Which operators carry a lower bound: two C–H σ bonds of dimethylzinc with its C3–H9 bond stretched to 1.25 Å

Dimethylzinc (C₂H₆Zn, SMILES C[Zn]C, with its heavy atoms numbered from the left), with its C3–H9 bond stretched from 1.09 to 1.25 Å. Bond lengths in Å: C3–H7 1.09. We keep 4 electrons in 4 localized RHF/def2-SVP orbitals, and freeze the other 44. Filled in the mean field: 1 = σ(C3–H7), 2 = σ(C3–H9). Empty: 3 = σ*(C3–H9), 4 = σ*(C3–H7).

Let a_p and b_p remove an up and a down electron from orbital p, and E_pq = a_p†a_q + b_p†b_q. Then H = Σ h_pq E_pq + ½ Σ (pq|rs) (E_pq E_rs − δ_qr E_ps) is defined by these rounded integrals, with h_pq = h_qp and (pq|rs) = (qp|rs) = (rs|pq). Any others are set to zero. That can drop small repulsion integrals. With that and the rounding, this H is only a model of the active space. Energies are in millihartree.
h11 = −2074, h22 = −1928, h33 = −1306, h44 = −1214, h12 = −133, h13 = −54, h14 = −143, h23 = −169, h24 = −52, h34 = −30
(11|11) = 685, (11|22) = 384, (11|33) = 408, (11|44) = 630, (22|22) = 620, (22|33) = 588, (22|44) = 394, (33|33) = 608, (33|44) = 421, (44|44) = 634
(12|12) = 16, (13|13) = 20, (14|14) = 150, (23|23) = 153, (24|24) = 17, (34|34) = 22
(11|12) = 16, (11|13) = 6, (11|14) = −5, (11|23) = 97, (11|24) = 26, (11|34) = 11, (22|12) = 23, (22|13) = 27, (22|14) = 81, (22|23) = −9, (22|24) = 8, (22|34) = 10, (33|12) = 17, (33|13) = 21, (33|14) = 96, (33|23) = −2, (33|24) = 5, (33|34) = 5, (44|12) = 11, (44|13) = 3, (44|14) = −6, (44|23) = 105, (44|24) = 19, (44|34) = 5
(12|13) = 16, (12|14) = 8, (12|23) = 6, (12|24) = 14, (12|34) = 14, (13|14) = 5, (13|23) = −2, (13|24) = 13, (13|34) = 18, (14|23) = 40, (14|24) = −4, (14|34) = −5, (23|24) = 4, (23|34) = −4, (24|34) = 17

E₀ is the lowest energy of this finite-basis H for 4 electrons with total spin 0. ⟨H⟩ is linear in the moments γ_pq = ⟨E_pq⟩ and Γ(pq|rs) = ⟨E_pq E_rs⟩ − δ_qr γ_ps, the spin-free one- and two-electron reduced density matrices (RDMs). As H is real, we can take the state to be real, with γ_pq = γ_qp and Γ(pq|rs) = Γ(rs|pq) = Γ(qp|sr). Minimizing ⟨H⟩ over all values of the moments that meet a chosen set of necessary conditions is a semidefinite program, and gives a lower bound (the variational 2-RDM method, or bootstrap).

Our operators are the excitations E_pq, the triplet excitations M_pq = √6 b_p†a_q, the singlet pairs S_pq = b_q a_p + b_p a_q, the triplet pairs T_pq = √6 a_q a_p, the hole pairs S† and T†, and c_p = √2 a_p and c†. The square roots only clear fractions. Averaging a state over all directions of its spin leaves γ and Γ unchanged, so we always do so, for trial states too. Then γ and Γ determine the averages of our operators' products, through ⟨a_p†a_q⟩ = γ_pq/2, ⟨a_p†b_r†b_s a_q⟩ = [2Γ(pq|rs) + Γ(ps|rq)]/6 and ⟨a_p†a_r†a_s a_q⟩ = [Γ(pq|rs) − Γ(ps|rq)]/6, and the same with a and b exchanged.

The N-representability conditions that we impose are:
- Sum rules, two for the number of electrons and one for the total spin: Σ γ_pp = 4, Σ_r Γ(pq|rr) = 3γ_pq and Σ_r Γ(pr|rq) = 0.
- The square O†O has ⟨O†O⟩ ≥ 0 for every real combination O of the operators in a chosen basis, so that their moment matrix ⟨A†B⟩ is positive semidefinite. It has a block for each type of operator, and the constant 1 counts as type E. Complete blocks give the P (S, T), Q (S†, T†) and G (E, M) conditions.

For a cubic operator O, the three-body terms cancel in the anticommutator {O†, O} = O†O + OO†, which we take as its square. So ⟨{O†, O}⟩ ≥ 0 is one more condition on the same moments (Erdahl). Cubic operators in the basis get blocks of their own, with entries ⟨{A†, B}⟩. The blocks Ec and Ma hold the products E_pq c_r (spin 1/2) and M_pq a_r (spin 3/2), and if complete they give the T2 condition. Sc and Ta hold S_pq c_r (spin 1/2) and T_pq a_r (spin 3/2), and give T1. Not all are independent, as S_pq c_r + S_qr c_p + S_rp c_q = 0.

This H is small enough to diagonalize, so we do that first. To make a trial state, we take the main kets of the exact lowest state, and optimize and round their amplitudes. This trial state, which we don't normalize, gives an upper bound. In its kets, pq creates the singlet pair a_p†b_q† + a_q†b_p†, and pp creates a_p†b_p†.
ψ = 1000|11 22⟩ − 114|11 33⟩ − 87|22 44⟩ + 12|12 34⟩ + 11|33 44⟩ − 9|14 23⟩ − 9|22 33⟩ − 8|12 33⟩ − 7|11 44⟩ − 7|12 44⟩ − 2|22 34⟩ + |14 33⟩ + |24 33⟩
Its energy is U ≈ −5228.374, and its correlation energy, counted from its first ket, is 33. The orbitals hold 1.98, 1.97, 0.03 and 0.02 electrons. By the gap we mean U minus the lower bound, and by a gain or loss a rise or fall of the lower bound. We also use E₀ to judge our progress and decide when to stop.

With every linear and quadratic operator in the basis the gap is 1.015, and we keep those throughout. We start with all 116 cubic operators as well. The bound is then −5228.392, and the gap is 0.018. The question is which of our operators the bound needs, if we let the gap grow to a limit of about 0.55. Choices are made before rounding, and ties or very near ties are broken arbitrarily. Gains, losses and computed bounds follow from the rounded gaps, so a very small gain or loss shows as zero. Moments, matrix entries, weights and other diagnostics are each rounded from unrounded values, so they can disagree in the last digits, or show as zero when small. Numbers are computed in floating point unless they are called proved. Proved bounds are rounded outwards, and the windows between them come from the printed numbers, as do percentages. By the minimizer we mean the optimal moments, taken near their analytic centre if they aren't unique.

block | operators | gap without it | gap with no other cubic block
Ec | 64 | 0.053 | 0.018
Ma | 24 | 0.018 | 0.053
Sc | 24 | 0.018 | 0.053
Ta | 4 | 0.018 | 1.015

To make the search smaller, we first try removing each whole block, largest first, and do so unless the total loss would be too great. That removes blocks Ec, Sc and Ta, which leaves a gap of 0.053. We then try removing each operator in turn, and drop M11a2, M21a2, M21a4, M31a4, M33a4 and M43a4, which add little. That leaves a gap of 0.054. From here we remove one operator at a time. Removing an operator is like adding an infinite ε to its diagonal entry in the moment matrix. As ε grows, the bound falls at the rate Z, the operator's diagonal entry in the certificate's Gram matrix. But Z shrinks as other operators take over, at first over the range r = −Z/(dZ/dε). So Zr is a rough guide to the loss. It is usually too low, and far too low if the others can't take over fully. One extra solve gives Z and r for every operator, from the interior-point solver's Hessian on the central path at a barrier weight of gap/200. The first time, we try every removal by solving again. After that we try the four with the least Zr, five at random, and those that lost least when last tried. We take the one that loses least, and the tables show it with a random sample of the others that we tried.

Next we remove these, with the gap after each: M42a4 → 0.054; M31a3 → 0.055.

With 16 operators left, the gap is 0.055. We try 11 removals, and show 6.
operator | Z | r | Zr | loss
M11a3 | 233 | 0.00031 | 0.072 | 0.023
M12a4 | 3.4 | 0.0040 | 0.014 | 0.016
M21a3 | 3.6 | 0.0020 | 0.007 | 0.013
M22a4 | 210 | 0.00072 | 0.15 | 0.029
M41a4 | 41 | 0.000023 | 0.001 | 0.003
M42a3 | 25 | 0.000020 | 0.001 | 0.005
We remove M41a4, which takes two electrons from σ(C3–H7) and σ*(C3–H7) and puts one into σ*(C3–H7).

With 15 operators left, the gap is 0.058. We try 11 removals, and show 8.
operator | Z | r | Zr | loss
M11a3 | 231 | 0.00028 | 0.065 | 0.021
M12a3 | 148 | 0.00015 | 0.022 | 0.054
M13a4 | 0.0043 | 0.33 | 0.001 | 0.011
M22a3 | 137 | 0.00014 | 0.019 | 0.037
M23a4 | 0.0049 | 1.1 | 0.005 | 0.017
M31a2 | 0.034 | 0.20 | 0.007 | 0.018
M32a4 | 0.36 | 0.0041 | 0.001 | 0.013
M42a3 | 24 | 0.000036 | 0.001 | 0.017
We remove M13a4, which takes two electrons from σ*(C3–H9) and σ*(C3–H7) and puts one into σ(C3–H7). That makes M22a4 matter more: its loss rises from 0.029 to 0.039.

With 14 operators left, the gap is 0.069. We try 8 removals.
operator | Z | r | Zr | loss
M11a4 | 192 | 0.00016 | 0.031 | 0.040
M12a3 | 180 | 0.00049 | 0.088 | 0.109
M22a4 | 230 | 0.0018 | 0.41 | 0.039
M32a3 | 57 | 0.000054 | 0.003 | 0.050
M32a4 | 0.16 | 0.027 | 0.004 | 0.014
M41a2 | 0.034 | 0.20 | 0.007 | 0.015
M41a3 | 0.91 | 0.0035 | 0.003 | 0.027
M42a3 | 5.6 | 0.00062 | 0.003 | 0.015
We remove M32a4, which takes two electrons from σ(C3–H9) and σ*(C3–H7) and puts one into σ*(C3–H9).

With 13 operators left, the gap is 0.083. We try 8 removals.
operator | Z | r | Zr | loss
M11a4 | 185 | 0.00021 | 0.039 | 0.046
M12a4 | 5.9 | 0.0026 | 0.015 | 0.029
M21a3 | 4.5 | 0.0011 | 0.005 | 0.058
M23a4 | 0.0019 | 3.3 | 0.006 | 0.012
M32a3 | 63 | 0.000083 | 0.005 | 0.051
M41a2 | 0.021 | 0.15 | 0.003 | 0.012
M41a3 | 1.0 | 0.0054 | 0.005 | 0.035
M42a3 | 5.0 | 0.00074 | 0.004 | 0.013
We remove M41a2, which takes two electrons from σ(C3–H7) and σ(C3–H9) and puts one into σ*(C3–H7). That makes M21a3 matter more: its loss rises from 0.058 to 0.102.
The new minimizer has Γ(11|33) = 0.0528 (0.0524 in ψ). For A = M12a3, B = M11a4, C = M11a3 and D = M41a2,
⟨{A†, A}⟩ = 3γ11 − 2Γ(11|22) − 2Γ(11|33) − Γ(12|21) − Γ(13|31) + Γ(22|33) − Γ(23|32) = 0.00083
⟨{A†, B}⟩ = Γ(12|43) − Γ(13|42) = −0.00115, ⟨{B†, B}⟩ = 3γ11 − 3Γ(11|11) − Γ(11|44) − 2Γ(14|41) = 0.00245
⟨{A†, C}⟩ = −3Γ(11|12) + Γ(12|33) − Γ(13|32) = 0.00010, ⟨{B†, C}⟩ = −Γ(11|34) − 2Γ(13|41) = 0.00006, ⟨{C†, C}⟩ = 3γ11 − 3Γ(11|11) − Γ(11|33) − 2Γ(13|31) = 0.0062
⟨{A†, D}⟩ = 3Γ(13|14) = −0.0145, ⟨{B†, D}⟩ = −3Γ(14|24) = −0.0394, ⟨{C†, D}⟩ = −Γ(13|24) − 2Γ(14|23) = 0.129, ⟨{D†, D}⟩ = 3γ44 + Γ(11|22) − 2Γ(11|44) − Γ(12|21) − Γ(14|41) − 2Γ(22|44) − Γ(24|42) = 5.87
So O = A + 0.7B − 0.3C + 0.013D has ⟨{O†, O}⟩ = −0.00021, against 0.000027 in ψ.

With 12 operators left, the gap is 0.095. We try 12 removals, and show 7.
operator | Z | r | Zr | loss
M11a3 | 181 | 0.00022 | 0.040 | 0.069
M12a3 | 185 | 0.00093 | 0.17 | 0.167
M21a3 | 6.7 | 0.0082 | 0.055 | 0.102
M22a4 | 171 | 0.00049 | 0.084 | 0.055
M23a4 | 0.0023 | 3.1 | 0.007 | 0.013
M41a3 | 1.3 | 0.013 | 0.017 | 0.051
M42a3 | 7.6 | 0.00078 | 0.006 | 0.014
We remove M23a4, which takes two electrons from σ*(C3–H9) and σ*(C3–H7) and puts one into σ(C3–H9).
The new minimizer has Γ(33|34) = 0.0000 (−0.0005 in ψ; coefficient 10 in ⟨H⟩, counting every term with this moment) and Γ(22|34) = −0.00001 (−0.00022 in ψ; coefficient 20 in ⟨H⟩). For A = M32a3, B = M42a3, C = M41a3 and D = M23a4,
⟨{A†, A}⟩ = 3γ33 − Γ(22|33) − 2Γ(23|32) − 3Γ(33|33) = 0.001858
⟨{A†, B}⟩ = 3γ34 − 2Γ(22|34) − Γ(23|42) − 3Γ(33|34) = 0.000003, ⟨{B†, B}⟩ = 3γ44 + Γ(22|33) − 2Γ(22|44) − Γ(23|32) − Γ(24|42) − 2Γ(33|44) − Γ(34|43) = 0.00139
⟨{A†, C}⟩ = −2Γ(12|34) − Γ(14|32) = 0.01456, ⟨{B†, C}⟩ = Γ(12|33) − 2Γ(12|44) − Γ(13|32) − Γ(14|42) = 0.00217, ⟨{C†, C}⟩ = 3γ44 + Γ(11|33) − 2Γ(11|44) − Γ(13|31) − Γ(14|41) − 2Γ(33|44) − Γ(34|43) = 0.1222
⟨{A†, D}⟩ = 3Γ(23|24) = −0.0124, ⟨{B†, D}⟩ = 3Γ(24|24) = −0.042, ⟨{C†, D}⟩ = 3Γ(14|24) = 0.040, ⟨{D†, D}⟩ = 3γ22 − 2Γ(22|33) − 2Γ(22|44) − Γ(23|32) − Γ(24|42) + Γ(33|44) − Γ(34|43) = 5.87
So O = A + 0.3B − 0.13C + 0.005D has ⟨{O†, O}⟩ = −0.000060, against 0.000037 in ψ.

With 11 operators left, the gap is 0.108. We try 7 removals, and show 6.
operator | Z | r | Zr | loss
M11a3 | 192 | 0.00045 | 0.086 | 0.079
M22a3 | 80 | 0.00044 | 0.035 | 0.050
M22a4 | 173 | 0.00082 | 0.14 | 0.070
M31a2 | 0.089 | 1.1 | 0.10 | 0.121
M32a3 | 53 | 0.00038 | 0.020 | 0.047
M42a3 | 2.4 | 0.0014 | 0.003 | 0.009
We remove M42a3, which takes two electrons from σ(C3–H9) and σ*(C3–H9) and puts one into σ*(C3–H7). That makes M22a3 matter more: its loss rises from 0.050 to 0.071.
The new minimizer has Γ(14|33) = −0.0014 (−0.0004 in ψ; coefficient 192 in ⟨H⟩) and Γ(11|33) = 0.0530 (0.0524 in ψ). For A = M12a3, B = M42a3, C = M22a4 and D = M21a3,
⟨{A†, A}⟩ = 3γ11 − 2Γ(11|22) − 2Γ(11|33) − Γ(12|21) − Γ(13|31) + Γ(22|33) − Γ(23|32) = 0.000843
⟨{A†, B}⟩ = 3γ14 − Γ(12|24) − Γ(13|34) − 2Γ(14|22) − 2Γ(14|33) = 0.00033, ⟨{B†, B}⟩ = 3γ44 + Γ(22|33) − 2Γ(22|44) − Γ(23|32) − Γ(24|42) − 2Γ(33|44) − Γ(34|43) = 0.00136
⟨{A†, C}⟩ = −2Γ(12|43) − Γ(13|42) = 0.00206, ⟨{B†, C}⟩ = −3Γ(24|34) = 0.00041, ⟨{C†, C}⟩ = 3γ22 − 3Γ(22|22) − Γ(22|44) − 2Γ(24|42) = 0.0062
⟨{A†, D}⟩ = −3Γ(12|12) = −0.00996, ⟨{B†, D}⟩ = −3Γ(12|42) = 0.0002, ⟨{C†, D}⟩ = Γ(12|34) − Γ(14|32) = −0.0256, ⟨{D†, D}⟩ = 3γ22 − 2Γ(11|22) + Γ(11|33) − Γ(12|21) − Γ(13|31) − 2Γ(22|33) − Γ(23|32) = 0.1217
So O = A − 0.3B + 0.2C + 0.12D has ⟨{O†, O}⟩ = −0.000091, against 0.00013 in ψ.

With 10 operators left, the gap is 0.117. We try 8 removals, and show 7.
operator | Z | r | Zr | loss
M11a3 | 181 | 0.00029 | 0.052 | 0.074
M11a4 | 182 | 0.0013 | 0.24 | 0.097
M12a3 | 176 | 0.00091 | 0.16 | 0.156
M12a4 | 9.1 | 0.020 | 0.18 | 0.132
M22a4 | 167 | 0.00087 | 0.15 | 0.078
M32a3 | 55 | 0.00056 | 0.031 | 0.055
M41a3 | 0.92 | 0.029 | 0.027 | 0.065
We remove M32a3, which takes two electrons from σ(C3–H9) and σ*(C3–H9) and puts one into σ*(C3–H9). That makes M11a4 matter more: its loss rises from 0.097 to 0.244.
The new minimizer has Γ(22|23) = 0.004 (0.000 in ψ; coefficient −18 in ⟨H⟩) and Γ(11|23) = 0.008 (0.000 in ψ; coefficient 194 in ⟨H⟩). For A = M32a3, B = M22a3, C = M11a3 and D = M41a3,
⟨{A†, A}⟩ = 3γ33 − Γ(22|33) − 2Γ(23|32) − 3Γ(33|33) = 0.00181
⟨{A†, B}⟩ = 3γ23 − 3Γ(22|23) − 3Γ(23|33) = −0.00079, ⟨{B†, B}⟩ = 3γ22 − 3Γ(22|22) − Γ(22|33) − 2Γ(23|32) = 0.0027
⟨{A†, C}⟩ = −Γ(11|23) − 2Γ(12|31) = 0.00039, ⟨{B†, C}⟩ = −Γ(11|22) − 2Γ(12|21) = −0.0040, ⟨{C†, C}⟩ = 3γ11 − 3Γ(11|11) − Γ(11|33) − 2Γ(13|31) = 0.0064
⟨{A†, D}⟩ = −2Γ(12|34) − Γ(14|32) = 0.0153, ⟨{B†, D}⟩ = −2Γ(12|24) − Γ(14|22) = 0.0001, ⟨{C†, D}⟩ = 3γ14 − 3Γ(11|14) − Γ(13|34) − 2Γ(14|33) = 0.0021, ⟨{D†, D}⟩ = 3γ44 + Γ(11|33) − 2Γ(11|44) − Γ(13|31) − Γ(14|41) − 2Γ(33|44) − Γ(34|43) = 0.122
So O = A + 0.7B + 0.4C − 0.1D has ⟨{O†, O}⟩ = −0.00090, against 0.00016 in ψ.

With 9 operators left, the gap is 0.172. We try 7 removals.
operator | Z | r | Zr | loss
M11a3 | 81 | 0.00021 | 0.017 | 0.085
M11a4 | 189 | 0.0031 | 0.59 | 0.244
M21a3 | 6.0 | 0.013 | 0.078 | 0.202
M22a3 | 41 | 0.00050 | 0.021 | 0.022
M22a4 | 109 | 0.00071 | 0.077 | 0.085
M31a2 | 0.070 | 1.4 | 0.10 | 0.145
M41a3 | 0.076 | 0.13 | 0.010 | 0.022
We remove M41a3, which takes two electrons from σ(C3–H7) and σ*(C3–H9) and puts one into σ*(C3–H7).
The new minimizer has Γ(11|33) = 0.0528 (0.0524 in ψ). For A = M12a3, B = M21a3 and C = M41a3,
⟨{A†, A}⟩ = 3γ11 − 2Γ(11|22) − 2Γ(11|33) − Γ(12|21) − Γ(13|31) + Γ(22|33) − Γ(23|32) = 0.00099
⟨{A†, B}⟩ = −3Γ(12|12) = −0.0109, ⟨{B†, B}⟩ = 3γ22 − 2Γ(11|22) + Γ(11|33) − Γ(12|21) − Γ(13|31) − 2Γ(22|33) − Γ(23|32) = 0.121
⟨{A†, C}⟩ = −3Γ(12|14) = 0.0047, ⟨{B†, C}⟩ = 3γ24 − 2Γ(11|24) − Γ(12|41) − Γ(23|34) − 2Γ(24|33) = 0.000, ⟨{C†, C}⟩ = 3γ44 + Γ(11|33) − 2Γ(11|44) − Γ(13|31) − Γ(14|41) − 2Γ(33|44) − Γ(34|43) = 0.12
So O = A + 0.1B − 0.04C has ⟨{O†, O}⟩ = −0.00016, against 0.00022 in ψ.

With 8 operators left, the gap is 0.194. We try 6 removals.
operator | Z | r | Zr | loss
M11a3 | 69 | 0.00029 | 0.020 | 0.082
M12a3 | 174 | 0.0011 | 0.19 | 0.265
M12a4 | 6.8 | 0.028 | 0.19 | 0.143
M21a3 | 6.4 | 0.013 | 0.083 | 0.209
M22a3 | 45 | 0.00047 | 0.021 | 0.020
M22a4 | 112 | 0.00075 | 0.084 | 0.078
We remove M22a3, which takes two electrons from σ(C3–H9) and σ*(C3–H9) and puts one into σ(C3–H9). That makes M11a3 matter more: its loss rises from 0.082 to 0.123.
The new minimizer has Γ(12|34) = −0.0142 (−0.0129 in ψ; coefficient 28 in ⟨H⟩). For A = M22a3, B = M12a4, C = M21a3 and D = M31a2,
⟨{A†, A}⟩ = 3γ22 − 3Γ(22|22) − Γ(22|33) − 2Γ(23|32) = 0.00258
⟨{A†, B}⟩ = −2Γ(12|34) − Γ(14|32) = 0.01625, ⟨{B†, B}⟩ = 3γ11 − 2Γ(11|22) − 2Γ(11|44) − Γ(12|21) − Γ(14|41) + Γ(22|44) − Γ(24|42) = 0.121
⟨{A†, C}⟩ = −3Γ(12|22) + Γ(12|33) − Γ(13|32) = 0.0019, ⟨{B†, C}⟩ = 0, ⟨{C†, C}⟩ = 3γ22 − 2Γ(11|22) + Γ(11|33) − Γ(12|21) − Γ(13|31) − 2Γ(22|33) − Γ(23|32) = 0.121
⟨{A†, D}⟩ = 3Γ(13|23) = 0.0468, ⟨{B†, D}⟩ = 3Γ(13|14) = −0.010, ⟨{C†, D}⟩ = −3Γ(23|23) = 0.676, ⟨{D†, D}⟩ = 3γ33 + Γ(11|22) − 2Γ(11|33) − Γ(12|21) − Γ(13|31) − 2Γ(22|33) − Γ(23|32) = 5.87
So O = A − 0.14B + 0.1C − 0.02D has ⟨{O†, O}⟩ = −0.00029, against 0.00010 in ψ.

With 7 operators left, the gap is 0.214. We try 6 removals.
operator | Z | r | Zr | loss
M11a3 | 142 | 0.0015 | 0.21 | 0.123
M11a4 | 175 | 0.0039 | 0.68 | 0.254
M12a4 | 7.5 | 0.028 | 0.21 | 0.130
M21a3 | 6.9 | 0.012 | 0.083 | 0.277
M22a4 | 103 | 0.00074 | 0.076 | 0.084
M31a2 | 0.059 | 1.4 | 0.083 | 0.125
We remove M22a4, which takes two electrons from σ(C3–H9) and σ*(C3–H7) and puts one into σ(C3–H9). That makes M21a3 matter more: its loss rises from 0.277 to 0.391.
The new minimizer has this moment matrix. For A = M11a4 and B = M22a4,
⟨{A†, A}⟩ = 3γ11 − 3Γ(11|11) − Γ(11|44) − 2Γ(14|41) = 0.00264
⟨{A†, B}⟩ = −Γ(11|22) − 2Γ(12|21) = −0.00496, ⟨{B†, B}⟩ = 3γ22 − 3Γ(22|22) − Γ(22|44) − 2Γ(24|42) = 0.0072
So O = A + 0.6B has ⟨{O†, O}⟩ = −0.00072, against 0.00011 in ψ.

With 6 operators left, the gap is 0.298. We try 6 removals.
operator | Z | r | Zr | loss
M11a3 | 44 | 0.00086 | 0.038 | 0.054
M11a4 | 106 | 0.0018 | 0.19 | 0.238
M12a3 | 135 | 0.0029 | 0.39 | 0.421
M12a4 | 2.9 | 0.014 | 0.041 | 0.061
M21a3 | 7.4 | 0.033 | 0.24 | 0.391
M31a2 | 0.031 | 1.1 | 0.034 | 0.054
We remove M11a3, which takes two electrons from σ(C3–H7) and σ*(C3–H9) and puts one into σ(C3–H7). That makes M11a4 matter more: its loss rises from 0.238 to 0.567.
The new minimizer has Γ(12|34) = −0.0155 (−0.0129 in ψ; coefficient 28 in ⟨H⟩) and γ12 = 0.0041 (0.0031 in ψ; coefficient −266 in ⟨H⟩). For A = M11a3, B = M12a4, C = M21a3 and D = M31a2,
⟨{A†, A}⟩ = 3γ11 − 3Γ(11|11) − Γ(11|33) − 2Γ(13|31) = 0.00681
⟨{A†, B}⟩ = Γ(12|34) − Γ(14|32) = −0.0282, ⟨{B†, B}⟩ = 3γ11 − 2Γ(11|22) − 2Γ(11|44) − Γ(12|21) − Γ(14|41) + Γ(22|44) − Γ(24|42) = 0.120
⟨{A†, C}⟩ = 3γ12 − 3Γ(11|12) − 2Γ(12|33) − Γ(13|32) = −0.0021, ⟨{B†, C}⟩ = 0, ⟨{C†, C}⟩ = 3γ22 − 2Γ(11|22) + Γ(11|33) − Γ(12|21) − Γ(13|31) − 2Γ(22|33) − Γ(23|32) = 0.120
⟨{A†, D}⟩ = −3Γ(13|23) = −0.060, ⟨{B†, D}⟩ = 3Γ(13|14) = −0.005, ⟨{C†, D}⟩ = −3Γ(23|23) = 0.68, ⟨{D†, D}⟩ = 3γ33 + Γ(11|22) − 2Γ(11|33) − Γ(12|21) − Γ(13|31) − 2Γ(22|33) − Γ(23|32) = 5.87
So O = A + 0.23B − 0.1C + 0.02D has ⟨{O†, O}⟩ = −0.0010, against 0.00017 in ψ.

With 5 operators left, the gap is 0.352. We try 5 removals.
operator | Z | r | Zr | loss
M11a4 | 132 | 0.0049 | 0.65 | 0.567
M12a3 | 126 | 0.0021 | 0.26 | 0.437
M12a4 | 0.059 | 0.12 | 0.007 | 0.010
M21a3 | 6.8 | 0.047 | 0.32 | 0.474
M31a2 | 0.0042 | 1.3 | 0.005 | 0.009
We remove M31a2, which takes two electrons from σ(C3–H7) and σ(C3–H9) and puts one into σ*(C3–H9).
The new minimizer has Γ(12|34) = −0.0157 (−0.0129 in ψ; coefficient 28 in ⟨H⟩). For A = M11a4, B = M12a3, C = M21a3 and D = M31a2,
⟨{A†, A}⟩ = 3γ11 − 3Γ(11|11) − Γ(11|44) − 2Γ(14|41) = 0.00294
⟨{A†, B}⟩ = Γ(12|43) − Γ(13|42) = −0.001205, ⟨{B†, B}⟩ = 3γ11 − 2Γ(11|22) − 2Γ(11|33) − Γ(12|21) − Γ(13|31) + Γ(22|33) − Γ(23|32) = 0.00050
⟨{A†, C}⟩ = −2Γ(12|34) − Γ(14|32) = 0.01863, ⟨{B†, C}⟩ = −3Γ(12|12) = −0.00775, ⟨{C†, C}⟩ = 3γ22 − 2Γ(11|22) + Γ(11|33) − Γ(12|21) − Γ(13|31) − 2Γ(22|33) − Γ(23|32) = 0.1197
⟨{A†, D}⟩ = −2Γ(13|24) − Γ(14|23) = 0.0935, ⟨{B†, D}⟩ = 3Γ(13|13) = −0.0356, ⟨{C†, D}⟩ = −3Γ(23|23) = 0.680, ⟨{D†, D}⟩ = 3γ33 + Γ(11|22) − 2Γ(11|33) − Γ(12|21) − Γ(13|31) − 2Γ(22|33) − Γ(23|32) = 5.87
So O = A − B − 0.27C + 0.01D has ⟨{O†, O}⟩ = −0.00017, against 0.00069 in ψ.

We stop at four operators, the fewest that we set out to keep. The cheapest further removal, of M12a4, would leave a gap of 0.372. We end with these 4 cubic operators, for which the bound is −5228.735 and the gap is 0.361:
Block Ma: M11a4, M12a3, M12a4, M21a3

Losses don't add. Two operators that can stand in for each other lose more together than the sum, and two that need each other lose less. We try all 6 pairs that share an orbital or a block. These are the three that lose most relative to the sum and the two that lose least:
A | B | without A | without B | without both
M11a4 | M12a4 | 0.558 | 0.011 | 0.558
M11a4 | M21a3 | 0.558 | 0.653 | 0.654
M12a3 | M12a4 | 0.435 | 0.011 | 0.439
M12a3 | M21a3 | 0.435 | 0.653 | 0.654
M12a4 | M21a3 | 0.011 | 0.653 | 0.653

For comparison, a greedy search upwards from no cubic operators picks these, with the gap after each: M11a4, M12a3 and M21a3 → 0.372; M41a2 → 0.344.

The dual solution is a certificate: it writes ⟨H⟩ as the bound plus nonnegative terms, such as weighted squares. A term's slack is its value in ψ, so the slacks add up to the gap and show where the bound, or ψ, falls short. In a tight certificate, an operator's square can therefore have a large weight only if the operator nearly annihilates ψ. A certificate's split into squares isn't unique, so squares that we quote in different places can come from different splits.

The sum-of-squares certificate for the conditions that we chose, rounded to rational numbers and verified in exact arithmetic, proves E₀ ≥ −5228.736. These are some of its main squares:
weight | operator | slack
468 | E14 + 0.24 E33 + 0.22 E22 − 0.44 + … | 0.059
383 | E23 − 0.34 E22 − 0.34 E33 + 0.72 + … | 0.079
89 | M14 + 0.22 M23 − 0.09 M41 + 0.09 M13 + … | 0.015
69 | E22 + 0.98 E33 + 0.22 E13 − 1.98 + … | 0.037
52 | M23 − 0.12 M32 + 0.1 M24 − 0.06 M13 + … | 0.011
128 | M11a4 − 0.67 M12a3 − 0.2 M21a3 + … | 0.087
The sum E22 + E33 counts the electrons in σ(C3–H9) and σ*(C3–H9) together, and that number fluctuates much less than its parts: its variance is 0.00074 in ψ, against 0.052 for E22 alone.
To see why M23 and M32 go together, note that M23|11 33⟩ = −M32|11 22⟩. These kets have amplitudes −114 and 1000 in ψ, so they cancel in M23 − 0.11 M32. Its square averages to 0.0014 in ψ, against 0.078 for M23 alone.
Since M12a3 puts an electron into the nearly full σ(C3–H7), and its adjoint puts an electron into the nearly full σ(C3–H9), both nearly annihilate ψ, and its square averages to only 0.0008 there.

With the trial state, we have proved −5228.736 ≤ E₀ ≤ −5228.374, a window of 0.362, or 1.1% of ψ's correlation energy. Our earlier diagonalization gave E₀ ≈ −5228.392, so the lower bound is off by 0.344 and the upper by 0.018.